Three spinless fermions in a double well, in one dimension

Three spinless fermions (ħ = m = 1) move in the continuum on the whole line, in the potential v(x) = −6/cosh²((x + 1.25)/0.75) − 6/cosh²((x − 1.25)/0.75). They have the Gaussian repulsion w(r) = 0.5 exp(−r²). E is the lowest level, and E′ the second level.

Bounds, including those on v and orbital energies, are rounded outwards (lower ones down, upper ones up). Gaps come from the printed numbers.

Cutting the line at ±8 with Neumann conditions can only lower E, and v ≥ −0.001 outside. With one, two or three particles out there, their repulsion dropped and the rest bounded as below, the energy is at least −8.290 − 0.001 = −8.291, −4.196 − 2 × 0.001 = −4.198 or −3 × 0.001 = −0.003. So a lower bound for |x| < 8 holds on the whole line, up to −8.291.

Inside the cuts, orbitals 1 to 5 have energies of at least −4.196, −4.105, −1.577, −0.920, −0.024. Dropping w gives E ≥ −4.196 − 4.105 − 1.577 = −9.878.

A preliminary trial state gives E ≤ −9.62. Bazley's inequality w ≥ P[P(w + c)⁻¹P]⁻¹P − c holds for any projection P and shift c > 0. If P keeps the orbital products with energy under the cutoff −9.62 + 3c, all others stay at or above −9.62, and a finite matrix gives the bound. Projected singly, the pairs in the orbitals (1,2,3), even or odd under exchange, would trade means for harmonic means:
pair | number | ⟨w⟩ | 1/⟨1/(w + 0.3)⟩ − 0.3
(1,2) odd | 1 | 0.1986 − 0.1874 ≈ 0.0112 | 0.0089
(1,3) odd | 1 | 0.159 − 0.046 ≈ 0.113 | 0.080
(2,3) odd | 1 | 0.153 − 0.026 ≈ 0.127 | 0.092
First order is about −9.878 + 0.0112 + 0.113 + 0.127 ≈ −9.627. The cutoff −8.72 keeps two states and gives −9.671. The best trial state's main configurations in the first eight orbitals have these uncertified weights.
orbitals | energy | in that matrix's lowest state | in the best trial state (hard-wall orbitals)
(1,2,3) | −4.196 − 4.105 − 1.577 = −9.878 | 1.0000 | 0.9987
(1,2,5) | −4.196 − 4.105 − 0.024 = −8.325 | left out | 0.0006
(1,3,4) | −4.196 − 1.577 − 0.920 = −6.693 | left out | 0.0003
all others | – | under 0.0005 | 0.0004

Rayleigh–Ritz with walls at ±8 gives upper bounds, and gaps are relative to w's effect, 0.247.
c | cutoff | Neumann states | lower | upper | gap | time
0.3 | −8.72 | 2 | −9.671 | −9.626 | 18% | 20 ms
0.7 | −7.52 | 8 | −9.649 | −9.627 | 8.9% | 20 ms
1.5 | −5.12 | 26 | −9.6356 | −9.6287 | 2.8% | 30 ms
2 | −3.62 | 66 | −9.6329 | −9.6298 | 1.3% | 30 ms
3 | −0.62 | 204 | −9.63111 | −9.63032 | 0.32% | 50 ms
5 | 5.38 | 840 | −9.630581 | −9.630505 | 0.031% | 0.28 s
So −9.630581 ≤ E ≤ −9.630505. Removing particles in turn leaves two particles in [−8.28953, −8.28952], costing 1.340975 to 1.341061, then one particle in [−4.19557, −4.19556], costing 4.09395 to 4.09397.

The same method encloses the other state.
state | bound without w (inside the cuts) | main orbitals and weight | lower | upper | minus E
second level | −9.221 | (1,2,4), over 99% | −8.994600 | −8.994517 | [0.635905, 0.636064]

Other repulsions give:
w | E | E′ − E
0.05 exp(−r²) | [−9.85225, −9.85223] | [0.65577, 0.65581]
0.125 exp(−r²) | [−9.81488, −9.81481] | [0.65270, 0.65285]
0.25 exp(−r²) | [−9.75306, −9.75283] | [0.64727, 0.64775]
0.75 exp(−r²) | [−9.5114, −9.5098] | [0.6213, 0.6246]